Casimir bounds for spins 1/2 on an open chain of 6

All 6 sites have spin s = 1/2. H = Σ J Sᵢ·Sⱼ over 5 bonds:
J = 1 on 1–2, 2–3, 3–4, 4–5, 5–6
Bound E₀, the lowest of its 64 energies, by splitting H into solvable pieces.

Bounds are rounded outwards (lower ones down, upper ones up). Gaps, the slack and its shares come from the printed numbers.

If H is a sum of pieces, E₀ is at least the sum of their lowest eigenvalues. S(A) sums the spins on the sites A, so S(A)² = Σ s(s+1) + 2Σ Sᵢ·Sⱼ. Two such spins of sizes a and b, coupled to c (written a ⊗ b → c), have S(A)·S(B) = [c(c+1) − a(a+1) − b(b+1)]/2. Images are under (1 6)(2 5)(3 4).

Minimizing each bond, E₀ ≥ −5×(1/2)×(1/2 + 1) = −3.75. That would need S₂·S(1,3) = −2×0.75 = −1.5, below its minimum −1.

A star is a site with some of its neighbours. A linear program shares the couplings among stars:
  S₂·S(1,3) ≥ −(1/2)×(1 + 1) = −1; likewise S₅·S(4,6)
  S₃·S₄ ≥ −(1/2)×(1/2 + 1) = −0.75
So E₀ ≥ −2×1 − 0.75 = −2.75.

Any state's mean energy bounds E₀ from above. A collinear state with 2, 4, 6 down satisfies every bond and gives −5×0.25 = −1.25. In a coupled state Sᵢ acts as gᵢS(A) (projection theorem), with g = 1 at first. Joining A to B adds the energy K times the product S(A)·S(B), where K = Σ J gᵢgⱼ over the bonds between them:
  Align S(1,3) to 1: g = 1/2.
  Align S(4,6) to 1: g = 1/2.
  S(4,6) with S₅, 1 ⊗ 1/2 → 1/2: product (0.75 − 2 − 0.75)/2 = −1, K = 2×1×(1/2) = 1, energy −1; g scales by (2 − 1)/0.75 = 4/3 and −1/3.
  S₂ with S(4,5,6), 1/2 ⊗ 1/2 → 1: product (2 − 0.75 − 0.75)/2 = 0.25, K = 0, energy 0; g scales by 1/2 and 1/2.
  S(1,3) with S(2,4,5,6), 1 ⊗ 1 → 0: product (0 − 2 − 2)/2 = −2, K = 2×1×(1/2)×(1/2) + 1×(1/3)×(1/2) = 2/3, energy −4/3.
So E₀ ≤ −1 − 4/3 = −7/3, with S = 0.

method | certified E₀ | relative gap to −2.493577
5 bonds | ≥ −3.7500 | 50%
+ 4 stars | ≥ −2.7500 | 10%
+ mixtures of S(A)², S(B)², S(A)·S(B) (<0.1 s) | ≥ −2.7500 | 10%
SDP, ⟨O†O⟩ ≥ 0 for O linear in the spins (9 moments, <0.1 s) | ≥ −3.7501 | 50%
SDP, O quadratic (36 moments, <0.1 s) | ≥ −2.493578 | <0.001%
collinear | ≤ −1.2500 | 50%
coupled | ≤ −2.3333 | 6.4%
diagonalization (blocks ≤ 9, <0.1 s) | −2.493578 to −2.493577 | 0

Uncertified ⟨Sᵢ·Sⱼ⟩, averaged over images, in the ground state (coupled state in brackets): −0.667 (−0.500) on 1–2, −0.276 (−0.500) on 2–3, −0.608 (−0.333) on 3–4. The last split's slack, −2.493577 + 2.75 = 0.256423, divides among its pieces by how far their means in that state (from unrounded correlations) exceed their minima:
piece | mean | minimum | share with images
S₃·S₄ | −0.608 | −0.75 | 55%
S₂·S(1,3) | −0.943 | −1 | 44%
Rounding makes the shares total 99%.

Diagonalization finds S = 0 for the ground state. It puts other total spins, led by 1, above −2.0020, so at least 0.491577 higher.